Lower bounds from spin-reflection positivity for a C₁₄H₁₂ hydrocarbon with two hexagons in the Pariser–Parr–Pople model

The molecule is C₁₄H₁₂, with the SMILES C=C1C=CC(=C)C2=C1C(=C)C=CC2=C. Its 14 carbons, numbered in that order, have one π orbital each, and the 15 bonds are 1–2–3–4–5–6, 7–8–9–10, 11–12–13–14, 2–8, 5–7, 7–13 and 9–11. The Hamiltonian is H = −t Σ hᵢⱼ + U Σ nᵢ↑nᵢ↓ + Σ Vᵢⱼ(nᵢ − 1)(nⱼ − 1), where hᵢⱼ = Σσ (c†ᵢσ cⱼσ + h.c.) hops along a bond. Here t = 2.4 eV and U = 11.13 eV. The geometry is idealized as flat, with bonds of 1.4 Å, regular rings and radial bonds from the rings. The last sum has each pair of atoms once. At r Å apart, Vᵢⱼ is the Mataga–Nishimoto form U/(1 + Ur/14.4) rounded to 0.01 eV, which at the shortest distances gives 5.35 eV at 1.40 Å, 3.87 eV at 2.425 Å and 3.52 eV at 2.80 Å.

E(M) is the lowest energy of this finite lattice model with 14 π electrons and Sᶻ = M, that is, with total spin at least M. We certify these energies and the spin gap.

Bounds are rounded outwards (lower ones down, upper ones up), unless marked ≈. Differences and percentages come from the printed numbers.

Atoms 1, 3, 5, 8, 10, 11 and 13 form one sublattice, against seven in the other, and we start from half the difference, M = 0. Exchange particles and holes for the down spins, with a sign on one sublattice. A state becomes a 3432×3432 matrix W, indexed by the occupations a of seven up electrons and b of seven down holes. H acts as L(W) = TW + WT + D∘W, where T is the spinless hopping, ∘ multiplies entries, and D(a, b) = ½Σᵢⱼ Vᵢⱼ(aᵢ − bᵢ)(aⱼ − bⱼ) with Vᵢᵢ = 11.13 eV. Moving one electron from atom 1 to 2 costs D = 11.13 − 5.35 = 5.78 eV. The matrix V has no eigenvalue below 4.39 eV, so the cross term −a·Vb is minus a Gram matrix.

Replacing a Hermitian W by |W| can't raise that term and changes no other, so some lowest state has W₀ ⪰ 0 (Lieb). If W ≻ 0 and L(W) ⪰ eW, then E(0) tr(W₀W) = tr(W₀L(W)) ≥ e tr(W₀W). This matrix form of Barta's bound needs only 3432×3432 factorizations for 11,778,624 amplitudes. The Hückel levels are ±5.905, ±4.325, ±4.079, ±2.993, ±2.400, ±1.068 and ±0.574 eV. W = 1 has L(W) = 2T, so the lowest seven give e ≈ 2×(−21.344) = −42.688 eV. The best determinant found gives −23.39763 eV and a converged Lanczos vector −25.98509 eV. Errors below are measured from the latter, as shares of the correlation energy between the two, 2.58746 eV.

The matrix exp(−βT) is a projected spin-density-wave state, and multiplying its entries by exp(−gD), a Jastrow factor, keeps it positive (β and g are in 1/eV). With tr W² = 1 and δ = 10⁻⁷ added to the diagonal, the largest e and the Rayleigh quotient bracket E(0) (a dash is below −100):

β | g = 0 | g = 0.05 | g = 0.07
0.3 | [−94, −23.7] | [−28.7, −22.9] | [−29.5, −22.1]
0.5 | [–, −23.7] | [−33.6, −25.14] | [−27.5, −25.00]
1.5 | [–, −21.5] | [−84, −24.7] | [−69, −25.28]

The best lower bound here, at β = 0.5 and g = 0.07, errs by 59%, and the best upper bound, at β = 1.5 and g = 0.07, by 27%. The latter state's own lower bound is worse than that of W = 1. Lanczos vectors grown from W = 1 needn't be positive, so δ is tuned for their lower bounds.

steps | least eigenvalue of W | δ | E(0) ≥ | error | E(0) ≤ | error
8 | −0.01 | 0.03 | −29.15 | 122% | −24.991 | 38%
16 | −0.002 | 0.03 | −33.47 | 289% | −25.945 | 1.5%
32 | −10⁻⁵ | 3×10⁻⁴ | −26.67 | 26% | −25.98508 | 0.00039%

After 101 Lanczos steps, W's eigenvalues begin 0.724, 0.387, 0.280, 0.154 and 0.152, and 16 of the 3432 are below 10⁻⁷. With δ = 10⁻⁹ it proves −25.98510 ≤ E(0) ≤ −25.98509 eV, in 320 s. Other sectors go the same way.

M | size of W | free electrons | E(M) ≥ | E(M) ≤ | E(M) − E(M − 1)
0 | 3432 | −42.688 | −25.9851 | −25.9850 | –
1 | 3003 | −41.540 | −25.3422 | −25.3421 | [0.6428, 0.6430]
2 | 2002 | −39.404 | −24.2051 | −24.2050 | [1.1370, 1.1372]
3 | 1001 | −34.604 | −21.3481 | −21.3480 | [2.8569, 2.8571]
4 | 364 | −28.618 | −17.1724 | −17.1723 | [4.1756, 4.1758]
5 | 91 | −20.460 | −12.2521 | −12.2520 | [4.9202, 4.9204]
6 | 14 | −11.810 | −6.8838 | −6.8837 | [5.3682, 5.3684]
7 | 1 | 0.000 | 0.0000 | 0.0000 | [6.8837, 6.8838]

So the ground state is a singlet, and the lowest state of higher spin is 0.6428 to 0.6430 eV above it, against 1.148 eV for free electrons.